Ground-state bootstrap of an anharmonic well in a magnetic field

A spinless particle of unit mass and charge moves in ℝ³, with ħ = 1, in a uniform field B = 1 along z. H = ½(p − A)² + V, with A = ½B(−y, x, 0) and
  V = x⁴ − 0.5y² + 0.1y⁴ − z² + 0.25z⁴ + 0.5x²y² − 0.1xy²z + 0.25xz.
Bound the ground energy E₀ on both sides.

Bounds, including those on V and trial energies, are rounded outwards (lower ones down, upper ones up). Widths, growth factors and percentages come from the printed numbers, and keep two significant digits.

Expanded,
  H = 0.5p_x² + 0.5p_y² + 0.5p_z² − 0.5xp_y + 0.5yp_x + x⁴ + 0.5x²y² − 0.1xy²z + 0.1y⁴ + 0.25z⁴ + 0.125x² + 0.25xz − 0.375y² − z².
Means are averaged over the symmetries y → −y with complex conjugation; (x, y, z) → (−x, −y, −z). The equations of motion are
  i[H, x] = p_x + 0.5y
  i[H, y] = p_y − 0.5x
  i[H, z] = p_z
  i[H, p_x] = 0.5p_y − 4x³ − xy² + 0.1y²z − 0.25x − 0.25z
  i[H, p_y] = −0.5p_x − x²y + 0.2xyz − 0.4y³ + 0.75y
  i[H, p_z] = 0.1xy² − z³ − 0.25x + 2z
and stationarity gives
  O = xy: ⟨xp_y⟩ + ⟨yp_x⟩ − 0.5⟨x²⟩ + 0.5⟨y²⟩ = 0
  O = xp_x: ⟨p_x²⟩ + 0.5⟨xp_y⟩ + 0.5⟨yp_x⟩ − 4⟨x⁴⟩ − ⟨x²y²⟩ + 0.1⟨xy²z⟩ − 0.25⟨x²⟩ − 0.25⟨xz⟩ = 0
  O = yp_y: ⟨p_y²⟩ − 0.5⟨xp_y⟩ − 0.5⟨yp_x⟩ − ⟨x²y²⟩ + 0.2⟨xy²z⟩ − 0.4⟨y⁴⟩ + 0.75⟨y²⟩ = 0
  O = zp_z: ⟨p_z²⟩ + 0.1⟨xy²z⟩ − ⟨z⁴⟩ − 0.25⟨xz⟩ + 2⟨z²⟩ = 0
No operator lowers the ground energy, so ⟨O†[H, O]⟩ ≥ 0:
  O = x − iy: −⟨xp_y⟩ + ⟨yp_x⟩ + 0.5⟨x²⟩ + 0.5⟨y²⟩ + 1 ≥ 0
  O = p_x + ip_y: −0.5⟨p_x²⟩ − 0.5⟨p_y²⟩ + 4⟨x³p_y⟩ − ⟨x²yp_x⟩ + 0.2⟨xyzp_x⟩ + ⟨xy²p_y⟩ − 0.4⟨y³p_x⟩ − 0.1⟨y²zp_y⟩ + 0.25⟨xp_y⟩ + 0.75⟨yp_x⟩ + 0.25⟨zp_y⟩ + 6.5⟨x²⟩ − 0.1⟨xz⟩ + 1.1⟨y²⟩ − 0.25 ≥ 0
  O = p_x − ip_y: 0.5⟨p_x²⟩ + 0.5⟨p_y²⟩ − 4⟨x³p_y⟩ + ⟨x²yp_x⟩ − 0.2⟨xyzp_x⟩ − ⟨xy²p_y⟩ + 0.4⟨y³p_x⟩ + 0.1⟨y²zp_y⟩ − 0.25⟨xp_y⟩ − 0.75⟨yp_x⟩ − 0.25⟨zp_y⟩ + 6.5⟨x²⟩ − 0.1⟨xz⟩ + 1.1⟨y²⟩ − 0.25 ≥ 0
  O = p_x − ix: −⟨p_x²⟩ + 0.5⟨xp_y⟩ − 0.5⟨yp_x⟩ − 4⟨x⁴⟩ − ⟨x²y²⟩ + 0.1⟨xy²z⟩ + 5.75⟨x²⟩ − 0.25⟨xz⟩ + 0.5⟨y²⟩ + 0.625 ≥ 0
  O = p_z − iz: −⟨p_z²⟩ + 0.1⟨xy²z⟩ − ⟨z⁴⟩ − 0.25⟨xz⟩ + 3.5⟨z²⟩ − 0.5 ≥ 0
Products of x and p are Weyl-ordered.

The lowest Landau level and V ≥ −1.626, which a sum of squares proves, give E₀ ≥ −1.126. With mixed moments, H equals −0.7 + Σ v†Gv, where the positive pivots of G's Gaussian elimination show that it is a sum of squares:
  v = (z², y², xz, x², 1), G = [0.25, 0, 0, −0.039, −0.51585; 0, 0.1, −0.05, 0.25, −0.2645; 0, −0.05, 0.078, 0, 0.0999; −0.039, 0.25, 0, 1, −0.6775; −0.51585, −0.2645, 0.0999, −0.6775, 1.874], pivots ≈ 0.25, 0.10, 0.053, 0.074, 0.085
    v†Gv = x⁴ + 0.5x²y² − 0.1xy²z + 0.1y⁴ + 0.25z⁴ − 1.355x² + 0.1998xz − 0.529y² − 1.0317z² + 1.874
  v = (ip_z, p_y, ip_x, z, iy, x), G = [0.5, 0.012, 0, 0.119, 0, 0.018; 0.012, 0.5, −0.234, 0, −0.217, −0.25; 0, −0.234, 0.5, 0.0117, 0.25, 0.838; 0.119, 0, 0.0117, 0.0317, 0.0052, 0.0251; 0, −0.217, 0.25, 0.0052, 0.154, 0.382; 0.018, −0.25, 0.838, 0.0251, 0.382, 1.48], pivots ≈ 0.50, 0.50, 0.39, 0.0031, 0.0034, 0.023
    v†Gv = 0.5p_x² + 0.5p_y² + 0.5p_z² − 0.5xp_y + 0.5yp_x + 1.48x² + 0.0502xz + 0.154y² + 0.0317z² − 1.174
So E₀ ≥ −0.7.

By themselves, squares O†O with O above weight 2 add nothing, since their leading terms can't cancel. They count in the rows that impose both ⟨O†O⟩ ≥ 0 and ⟨O†[H, O]⟩ ≥ 0. The weights are 1 for x, y and z and 2 for each momentum. The table has the least and greatest ⟨H⟩ that the constraints allow, for all O up to a weight, from exactly checked semidefinite duals. The width between them is relative to E₀ − min V ≈ 2.10.

constraints | free moments | lower | upper | width | seconds
squares only | 21 | −0.59 | none | — | 0.02
both, weight 2 | 20 | −0.59 | 1.02 | 0.77 | 0.04
both, weight 3 | 56 | 0.412 | 0.76 | 0.17 | 0.2
both, weight 4 | 121 | 0.4731 | 0.58 | 0.051 | 5
both, weight 5 | 245 | 0.474135 | 0.4822 | 0.0038 | 69

A trial state with 24 oscillator states a mode gives E₀ ≤ 0.474161. With constraints left out at weight 4, each bound's distance from the opposite end of the best interval, [0.474135, 0.474161], grows by the factor in brackets:

restriction | lower | upper
momenta appear in no product | 0.36 (×110) | 1.00 (×5.0)
no product of two momenta | 0.4648 (×8.8) | 0.60 (×1.2)
no O above weight 2 mixes variables | 0.423 (×48) | 0.66 (×1.8)
⟨O†[H, O]⟩ ≥ 0 only to weight 3, stationarity kept | 0.412 (×59) | 0.76 (×2.7)
⟨O†O⟩ only to weight 3 | 0.417 (×54) | 0.63 (×1.5)

With ⟨H⟩ at most the trial state's energy, the constraints bound other means, beside uncertified values.

mean of | certified at weight 4 | an optimum with squares only
L = xp_y − yp_x | [0.269, 0.285] | 0.64
x² + y² | [1.323, 1.351] | 2.21
x² − y² | [−0.866, −0.837] | −1.68
(x² + y²)² | [3.355, 3.437] | 5.47

The trial states (x + iy)ᵐ exp(−(x² + y²)/4v − z²/3.2) have energies
  m = 0: 0.25/v − 0.16375 − 0.25v + 3.8v² ≤ 0.926 at v = 0.33
  m = 1: 0.5/v − 0.66375 − 0.5v + 11.4v² ≤ 1.875 at v = 0.29
At B = 0, weight 4 and a trial state put the ground energy in [0.37232, 0.37332], so the diamagnetic shift is in [0.10081, 0.10185]. Keeping the zero-field state adds B²⟨x² + y²⟩/8 ≈ 0.1713, which is 68% above the shift's upper bound. In other fields, at weight 4:

B | E₀ | ⟨xp_y − yp_x⟩
0.5 | [0.39, 0.51] | [0.124, 0.151]
1.5 | [0.59, 0.70] | [0.409, 0.479]
2 | [0.74, 0.85] | [0.58, 0.71]